A renormalized lower bound for the XXZ chain with second-neighbour Ising bonds

Each site n ∈ ℤ has a spin ½, with Pauli matrices Xₙ, Yₙ, Zₙ, and

H = Σₙ [XₙXₙ₊₁ + YₙYₙ₊₁ − 0.25 ZₙZₙ₊₁ + 0.5 ZₙZₙ₊₂].

Bound the ground-state energy per site, e, by consistent marginals that a matrix-product tensor compresses.

Bounds are rounded outwards (lower ones down, upper ones up). Gaps come from the printed numbers.

Turning every second spin by π about y makes the summand −XₙXₙ₊₁ + YₙYₙ₊₁ + 0.25 ZₙZₙ₊₁ + 0.5 ZₙZₙ₊₂, and all below is in that frame. Take the matrix-product state with A(↑) = [[2, −1], [−1, −1]] and A(↓) = [[2, 1], [1, −1]]. On the entries 11, 12, 22 of a symmetric M, its transfer map M → ΣAMAᵀ is [[8, 0, 2], [0, −2, 0], [2, 0, 2]], with leading eigenvalue 5 + √13 ≈ 8.61. Contracting with the fixed point [[0.768, 0], [0, 0.232]] (shown rounded) on both sides gives ⟨XₙXₙ₊₁⟩ = 0.7004, ⟨YₙYₙ₊₁⟩ = −0.5247, ⟨ZₙZₙ₊₁⟩ = 0.2850 and ⟨ZₙZₙ₊₂⟩ = −0.0662, so e ≤ −1.1869. Bond dimension χ = 48 gives e ≤ −1.2361. The best product state found has −1.0000, which puts the correlation energy at about 0.2361. Gaps to −1.2361, in brackets below, are fractions of that.

Minimizing the energy over density matrices of a window whose left and right marginals agree gives e ≥ −1.422 on 3 sites (79%), −1.422 on 4 (79%), −1.293 on 5 (24%), −1.291 on 6 (23%), −1.270 on 7 (14%) and −1.270 on 8 (14%), the last in 15 s.

Beyond six sites, keep only ω = (1⊗W⊗1)ρ(1⊗W⊗1)ᵀ, of side 4χ², where W sends the inner spins to the product of their matrices: ↑↑ → [[5, −1], [−1, 2]], ↑↓ → [[3, 3], [−3, 0]], ↓↑ → [[3, −3], [3, 0]], ↓↓ → [[5, 1], [1, 2]], and so on. If R and L multiply in one more spin's matrix on the right and on the left, the next length's ω′ ⪰ 0 has tr_right ω′ = (1⊗R)ω(1⊗R)ᵀ and tr_left ω′ = (L⊗1)ω(L⊗1)ᵀ. The state is also averaged over the rotation by π about z and the rotation by π about x, which the six-site ρ must respect. The true state meets all these conditions whatever the tensor, so each entry below is a lower bound on e. A column ends when it stalls, closes the gap or reaches a preset length.

sites | side of ρ | the tensor above | a χ = 3 tensor with energy −1.215 | a χ = 4 tensor with energy −1.2305
8 | 256 | −1.271 (15%), 0.2 s | −1.270 (14%), 0.4 s | −1.270 (14%), 4 s
12 | 4096 | −1.260 (10%), 0.2 s | −1.255 (8.0%), 1 s | −1.251 (6.3%), 15 s
16 | 65536 | −1.257 (8.9%), 0.3 s | −1.250 (5.9%), 2 s | −1.2449 (3.7%), 23 s
24 | 2²⁴ | −1.256 (8.4%), 0.7 s | −1.247 (4.6%), 5 s | −1.2418 (2.4%), 45 s
32 | 2³² | −1.256 (8.4%), 0.8 s | −1.2456 (4.0%), 8 s | not run

Compression leaves a gap of 0.0057 at best in this table, 5.9 times smaller than the 0.0339 of eight full sites. A random χ = 2 tensor gives −1.263 (11%) on 12 sites. Altogether −1.2418 ≤ e ≤ −1.2361. The lower bound comes from the table's entry for 24 sites and χ = 4, and the upper from the state with χ = 48, by separate certificates that are not printed.

uncertified mean, in the turned frame | optimum on 24 sites, χ = 4 | a trial state of large χ
XₙXₙ₊₁ | 0.6115 | 0.6095
YₙYₙ₊₁ | −0.6049 | −0.6030
ZₙZₙ₊₁ | 0.2803 | 0.2784
ZₙZₙ₊₂ | −0.1910 | −0.1865